Random isotopes in a harmonic rock-salt lattice: the zero-point energy

Atoms of mass 1 on the infinite rock-salt lattice (simple cubic, with A and B sites alternating) have one displacement x each. An A site (1/2 of all) has 6 neighbours, and a B site has 6 neighbours. A bond costs ½K(x_i − x_j)², with K = 1. Independently, with probability 1/5, each B atom has its mass multiplied by 4.
Bound the quantum ground-state energy per atom, e, with ħ = 1.

Bounds and ranges, including those in percent, are rounded outwards (lower ends down, upper ends up). Gaps and other percentages come from the printed bounds.

Let ξ = 1 or 1/4 be the factor on a B atom's inverse mass, so that ξ_k = ⟨ξᵏ⟩ = 0.85, 13/16, 0.803125, 205/256. With D the force-constant matrix in mass-weighted coordinates, e = ½ tr √D per atom. This is 1.1937648 to 1.1938085 if every ξ = 1, and 0.8980038 to 0.8980335 if every ξ = 1/4. It is jointly concave in the ξ's and, as a trace norm, jointly convex in their square roots. By Jensen's inequality, the uniform crystal with ξ = 0.85 gives e ≤ 1.147274, and that with ξ = 0.81 = ⟨√ξ⟩² gives e ≥ 1.134161. With Φ the force constants, D has the spectrum of D′ = √Φ M⁻¹ √Φ, which is linear in the ξ's. Raising one ξ lowers D′^(−1/2), and with it the slope of e in any other, so e is also concave in the probability. Two pure domains thus give e ≥ 4/5 × 1.1937648 + 1/5 × 0.8980038 ≥ 1.134612.

At most μ₀ = 1 mode per atom can have ω > 0. The moments μ_k = tr Dᵏ per atom are sums over closed walks on the atoms. Staying has the weight 6/m on A and 6/m on B, and stepping along a bond −K/m. Using one B atom j times brings a factor ξ_j:
μ₁ = 3 + 3ξ₁ = 5.55
μ₂ = 18 + 6ξ₁ + 18ξ₂ = 37.725
μ₃ = 108 + 54ξ₁ + 54ξ₂ + 108ξ₃ = 284.5125
μ₄ = 648 + 432ξ₁ + 468ξ₂ + 54ξ₁² + 432ξ₃ + 648ξ₄ = 2300.32125

Now 2e sums ω over the modes, and μ_k sums ω²ᵏ. By Hölder's inequality, e ≤ ½√(μ₀μ₁) ≤ 1.1780 and e ≥ ½√(μ₁³/μ₂) ≥ 1.0643. Polynomials that are nonnegative for ω ≥ 0 and have no odd power beyond ω, summed over the modes, do better:
(ω − 1.5)²(ω − 3)²(ω² + 9ω + 24.75) = ω⁶ − 27ω⁴ + 379.6875ω² − 820.125ω + 501.1875 ≥ 0, so 1640.25e ≤ 501.1875μ₀ + 379.6875μ₁ − 27μ₂ + μ₃, or e ≤ 1.1428.
ω(ω − 2)²(ω − 3)²(31ω³ + 310ω² + 1111ω + 1500) = 31ω⁸ − 842ω⁶ + 8623ω⁴ − 50004ω² + 54000ω ≥ 0, so 108000e ≥ 50004μ₁ − 8623μ₂ + 842μ₃ − 31μ₄, or e ≥ 1.1154.

Such polynomials with n double roots need the moments up to μ_2n, and the best roots are Gauss nodes. The moments are exact, from an expansion in the fluctuations of ξ with the listed number of terms.
n | μ_2n/μ_(2n−1) | terms | e ≥ | e ≤ | gap/upper bound | seconds from n − 1 to n
2 | 8.09 | 123 | 1.1157 | 1.1413 | 2.2% | 0.001
3 | 8.88 | 643 | 1.1277 | 1.1364 | 0.77% | 0.003
4 | 9.44 | 2984 | 1.1320 | 1.1353 | 0.29% | 0.005
5 | 9.84 | 13720 | 1.13356 | 1.13498 | 0.13% | 0.02
6 | 10.1 | 59494 | 1.13409 | 1.13486 | 0.068% | 0.1
8 | 10.5 | 1119868 | 1.134473 | 1.134763 | 0.026% | 4
The moments haven't caught up with the lower bound from uniform crystals, and 1.134612 ≤ e ≤ 1.134763.

The random mixture lies at most 0.014% above two pure domains. At other probabilities, with n = 7 or the domains for the lower bound:
probability | μ₁ | μ₂ | e ≥ | e ≤ | excess over domains
0.1 | 5.775 | 39.8625 | 1.164188 (domains) | 1.164333 | at most 0.013%
0.25 | 5.4375 | 36.65625 | 1.119824 (domains) | 1.120023 | at most 0.018%
0.5 | 4.875 | 31.3125 | 1.045884 (domains) | 1.046115 | at most 0.023%
0.75 | 4.3125 | 25.96875 | 0.971944 (domains) | 0.972151 | at most 0.022%
0.9 | 3.975 | 22.7625 | 0.927579 (domains) | 0.927749 | at most 0.019%